Three qubits on a chain with YY coupling, and two modes with transverse and longitudinal coupling

With Pauli matrices X, Y, Z and untruncated oscillators a and b, in units of a's quantum,
H = 0.25(Z₁ + Z₂ + Z₃) − 0.5(Y₁Y₂ + Y₂Y₃) + a†a + b†b + 0.5(X₁ − X₂ + X₃)(a + a†) + 0.4(Z₁ − Z₃)(b + b†).
Bound the ground energy E from below, by sums of squares and by constraints on the ground state's moments.

Bounds are rounded outwards (lower ones down, upper ones up). Gaps and percentages come from the printed numbers, unless stated otherwise.

H is real and commutes with Z₁Z₂Z₃(−1)^(a†a) and the relabelling (3 → 1, 1 → 3, b → −b). A Ritz state with up to 16 quanta gives E ≤ −2.51499511, which is S ≈ 1.31 below the uncoupled level at −1.202. Dropping the squares A†A with A = 0.5(X₁ − X₂ + X₃) + a and A†A with A = 0.4(Z₁ − Z₃) + b leaves −1.07 + 0.25(Z₁ + Z₂ + Z₃) + 0.5(X₁X₂ − Y₁Y₂ − X₁X₃ + X₂X₃ − Y₂Y₃) + 0.32Z₁Z₃, so E ≥ −3.0337, a gap of 0.40 S.

Any other squares A†A may be dropped too, if what remains acts on the qubits alone. Letting A combine a, a†, b, b† and qubit operators of the same symmetry gives −2.5938, closing 85% of that gap. Further terms in A, the best pair first, with the runners-up in brackets:
Z₁Z₂Z₃a and Z₁Z₂Z₃a†: −2.5773, 88% closed (in their place, the pair with X₁X₃a would reach about −2.5794 and that with Y₁Z₂Y₃a −2.5795).
X₁X₃a and X₁X₃a†: −2.5716, 89% closed (in their place, the pair with Y₁Z₂Y₃a would reach about −2.5716 and that with Y₁Y₃a −2.5736).
(i(Y₁Z₃a − Z₁Y₃a)) and (i(Y₁Z₃a† − Z₁Y₃a†)): −2.5587, 92% closed (in their place, the pair with (X₁Z₂a − Z₂X₃a) would reach about −2.5603 and that with (i(Y₁Z₂Z₃a − Z₁Z₂Y₃a)) −2.5604).
(X₁a − X₃a) and (X₁a† − X₃a†): −2.5347, 96% closed (in their place, the pair with Z₁Z₃b would reach about −2.5523 and that with (X₁Z₂a − Z₂X₃a) −2.5531).
Z₁Z₂Z₃b and Z₁Z₂Z₃b†: −2.5326, 97% closed (in their place, the pair with Z₁Z₃b would reach about −2.5328 and that with Y₁Z₂Y₃b −2.5335).

Pruned and rounded, such a certificate is H = R + Σ Qᵢⱼvᵢ†vⱼ, with Q positive semidefinite and given by its lower triangle:
v = (X₁ + X₃, X₂, iY₂, i(Y₁Z₂ + Z₂Y₃), X₁Z₂Z₃ + Z₁Z₂X₃, a, a†),
Q = [0.262; −0.212, 0.426; 0.024, −0.103, 0.032; 0.051, −0.225, 0.066, 0.145; 0.024, 0.104, −0.039, −0.085, 0.065; 0.495, −0.383, 0.038, 0.083, 0.055, 0.947; 0.005, −0.117, 0.038, 0.083, −0.055, 0, 0.053].
v = (Z₁ − Z₃, X₁X₂ − X₂X₃, i(Y₁X₂ − X₂Y₃), b, b†),
Q = [0.219; −0.053, 0.051; 0.206, −0.095, 0.251; 0.308, 0.058, 0.13, 0.924; 0.092, −0.058, 0.13, 0, 0.076].
Expanding reproduces H's terms with oscillators, here up to adjoints and relabelling:
X₁a: 0.495 + 0.005 = 0.5
X₂a: −0.383 − 0.117 = −0.5
Z₁b: 0.308 + 0.092 = 0.4
a†a: 0.947 + 0.053 = 1
b†b: 0.924 + 0.076 = 1
iY₂a: −0.038 + 0.038 = 0
iY₁Z₂a: −0.083 + 0.083 = 0
X₁X₂b: 0.058 − 0.058 = 0
iY₁X₂b: −0.13 + 0.13 = 0
X₁Z₂Z₃a: 0.055 − 0.055 = 0
What remains is R = −2.573 + 0.06(Z₁ + Z₃) + 0.044Z₂ + 0.012(X₁X₂ + X₂X₃) − 0.05(Y₁Y₂ + Y₂Y₃) + 0.054(Z₁Z₂ + Z₂Z₃) − 0.082(X₁X₃ − Y₁Y₃) + 0.098Z₁Z₃ − 0.028(X₁X₂Z₃ + Z₁X₂X₃), whose lowest eigenvalue gives E ≥ −2.72. This short version closes 60% of the first gap.

Allowing every A that is linear in the oscillators is the same as minimizing ⟨H⟩ over moments of degree 2 with all ⟨A†A⟩ ≥ 0, and gives −2.5164. An eigenstate also has ⟨[H, O]⟩ = 0, which that optimum violates. Of the most violated cases, these four gain most, with shares from unrounded bounds:
[H, X₁Z₃a] = −0.5Z₃ − 0.5iX₁Y₃ + 0.5X₁X₂Z₃ − X₁Z₃a + 0.5iY₁Z₃a − i(X₁Y₂X₃a − Z₁Y₂Z₃a) − i(X₁Y₃a² + X₁Y₃a†a) + 0.8i(Y₁Z₃ab + Y₁Z₃b†a) has the mean −0.016. Imposed alone, it closes 2.5% of what is left.
[H, Z₁X₂a] = 0.5Z₁ − 0.5iY₁X₂ − 0.5Z₁X₂X₃ − Z₁X₂a + 0.5iZ₁Y₂a + iZ₁Z₂Y₃a − i(Y₁X₂a² + Y₁X₂a†a) has the mean 0.011. Imposed alone, it closes 1.3% of what is left.
[H, X₁Z₂Z₃a] = −0.5Z₂Z₃ + 0.5i(X₁Y₂Z₃ − X₁Z₂Y₃) − X₁Z₂Z₃a + 0.5iY₁Z₂Z₃a + i(X₁Y₂Z₃a² + X₁Y₂Z₃a†a − X₁Z₂Y₃a² − X₁Z₂Y₃a†a) + 0.8i(Y₁Z₂Z₃ab + Y₁Z₂Z₃b†a) has the mean 0.014. Imposed alone, it closes 1.2% of what is left.
[H, iY₁a] = −0.5Z₁ + 0.5i(Y₁X₂ − Y₁X₃) + 0.5X₁a − iY₁a − Z₁a² − Z₁a†a + 0.8(X₁ab + X₁b†a) has the mean 0.016. Imposed alone, it closes under 1% of what is left.
A ground state has ⟨O†[H, O]⟩ ≥ 0 as well, since O cannot lower its energy. The cases that limit the fourth moments are
O = a²: ⟨X₁a†²a − X₂a†²a + X₃a†²a + 2a†²a²⟩ ≤ 0.
O = ab: ⟨0.4(Z₁a†b†a − Z₃a†b†a) + 0.5(X₁a†b†b − X₂a†b†b + X₃a†b†b) + 2a†b†ab⟩ ≤ 0.
O = b²: ⟨0.8(Z₁b†²b − Z₃b†²b) + 2b†²b²⟩ ≤ 0.

In the table O runs over the products whose commutator fits the degree, and ⟨Oᵢ†[H, Oⱼ]⟩ is a positive matrix.
constraints | moments | lower bound | gap/S | time
degree 2: squares | 137 | −2.5164 | 0.0011 | 60 ms
and [H, O] | 137 | −2.51549 | 3.8e-4 | 70 ms
and O†[H, O] | 137 | −2.51549 | 3.8e-4 | 0.2 s
degree 4: squares alone | 595 | −2.5164 | 0.0011 | 2 s
and O†[H, O] for O = a², ab, b² | 595 | −2.51589 | 6.8e-4 | 2 s
and [H, O] | 595 | −2.515026 | 2.4e-5 | 1 s
and O†[H, O] | 595 | −2.51499513* | 1.5e-8 | 20 s
*Proved, but the solver was too inaccurate to tell whether these constraints give more.
Squares of degree 4 alone gain nothing, as their quartic terms cannot cancel. The solver's residuals are bounded with the ground state's ‖aᵏψ‖ ≤ 1.5ᵏ and ‖bᵏψ‖ ≤ 0.8ᵏ, which follow from taking those powers for O. Maximizing ⟨H⟩ under the last row's constraints gives E ≤ −2.5111 with no trial state.

With ⟨H⟩ held below the Ritz bound, the sixth row encloses these moments of the equal mixture of ground states:
moment | first row's optimum (uncertified) | proved
⟨Z₁⟩ | −0.201 | [−0.1907, −0.1897]
⟨Z₂⟩ | −0.167 | [−0.1765, −0.1759]
⟨Y₁Y₂⟩ | 0.206 | [0.2069, 0.2074]
⟨X₁a⟩ | −1.300 | [−1.2975, −1.2966]
⟨X₂a⟩ | 1.319 | [1.3123, 1.3131]
⟨Z₁b⟩ | −0.127 | [−0.1304, −0.1301]
⟨a²⟩ | 1.960 | [1.952, 1.954]
⟨a†a⟩ | 1.918 | [1.906, 1.909]
⟨b†b⟩ | 0.038 | [0.0390, 0.0392]